Kambe's coupling scheme for a Heisenberg magnet on two triangles that share a side

Site i has spin sᵢ and spin vector Sᵢ (ħ = 1). Find the lowest eigenvalue E₀, and the fields h at which the magnetization jumps when −hΣᵢ Sᵢᶻ is added, for
  (a) H = S₁·S₂ + 2S₁·S₃ + 2S₁·S₄ + 2S₂·S₃ + 2S₂·S₄, with spin 3/2 on sites 1 and 2; 1 on sites 3 and 4
  (b) H = 3S₁·S₂ + 2S₁·S₃ + 2S₁·S₄ + 2S₂·S₃ + 2S₂·S₄, with spin 5/2 on sites 1 and 2; 1/2 on sites 3 and 4
  (c) H = −2S₁·S₂ + S₁·S₃ + S₁·S₄ + S₂·S₃ + S₂·S₄, with all spins 1/2

(a) Let A = S₁ + S₂, B = S₃ + S₄, S = A + B. Then
  H = S₁·S₂ + 2A·B = −(1/2)A² − B² + S² − 15/4.
These squares commute, a group of spin p has the square p(p + 1), and only the triangle rule ties their spins. For each spin of each group, keep the least sum of the terms within it, with the spins of its two parts that reach it:
  For A, spin 0 gives 0; 1 gives −1; 2 gives −3; 3 gives −6
  For B, spin 0 gives 0; 1 gives −2; 2 gives −6
  For S, spin 0 from (2, 2) gives −3 − 6 = −9; 1 from (3, 2) gives −6 − 6 + 2 = −10; 2 from (3, 2) gives −6 − 6 + 6 = −6; 3 from (3, 2) gives −6 − 6 + 12 = 0; 4 from (3, 2) gives −6 − 6 + 20 = 8; 5 from (3, 2) gives −6 − 6 + 30 = 18

So E₀ = −10 − 15/4 = −55/4, at total spin 1. Minimizing each square separately would give −63/4, 15% too low. The slopes of the lower convex hull of the last line are the fields: the magnetization jumps to 2 at h = 4, to 3 at h = 6, to 4 at h = 8 and to 5 at h = 10.

(b) With the same groups,
  H = 3S₁·S₂ + 2A·B = (1/2)A² − B² + S² − 105/4.
The least partial sums are
  For A, spin 0 gives 0; 1 gives 1; 2 gives 3; 3 gives 6; 4 gives 10; 5 gives 15
  For B, spin 0 gives 0; 1 gives −2
  For S, spin 0 from (1, 1) gives 1 − 2 = −1; 1 from (0, 1) gives −2 + 2 = 0; 2 from (1, 1) gives 1 − 2 + 6 = 5; 3 from (2, 1) gives 3 − 2 + 12 = 13; 4 from (3, 1) gives 6 − 2 + 20 = 24; 5 from (4, 1) gives 10 − 2 + 30 = 38; 6 from (5, 1) gives 15 − 2 + 42 = 55

So E₀ = −1 − 105/4 = −109/4, at total spin 0. Minimizing each square separately would give −113/4, 3.7% too low. The magnetization jumps to 1 at h = 1, to 2 at h = 5, to 3 at h = 8, to 4 at h = 11, to 5 at h = 14 and to 6 at h = 17.

(c) With the same groups,
  H = −2S₁·S₂ + A·B = −(3/2)A² − (1/2)B² + (1/2)S² + 3/2.
The least partial sums are
  For A, spin 0 gives 0; 1 gives −3
  For B, spin 0 gives 0; 1 gives −1
  For S, spin 0 from (1, 1) gives −3 − 1 = −4; 1 from (1, 1) gives −3 − 1 + 1 = −3; 2 from (1, 1) gives −3 − 1 + 3 = −1

So E₀ = −4 + 3/2 = −5/2, at total spin 0. Every square is at its own optimum. The magnetization jumps to 1 at h = 1 and to 2 at h = 2.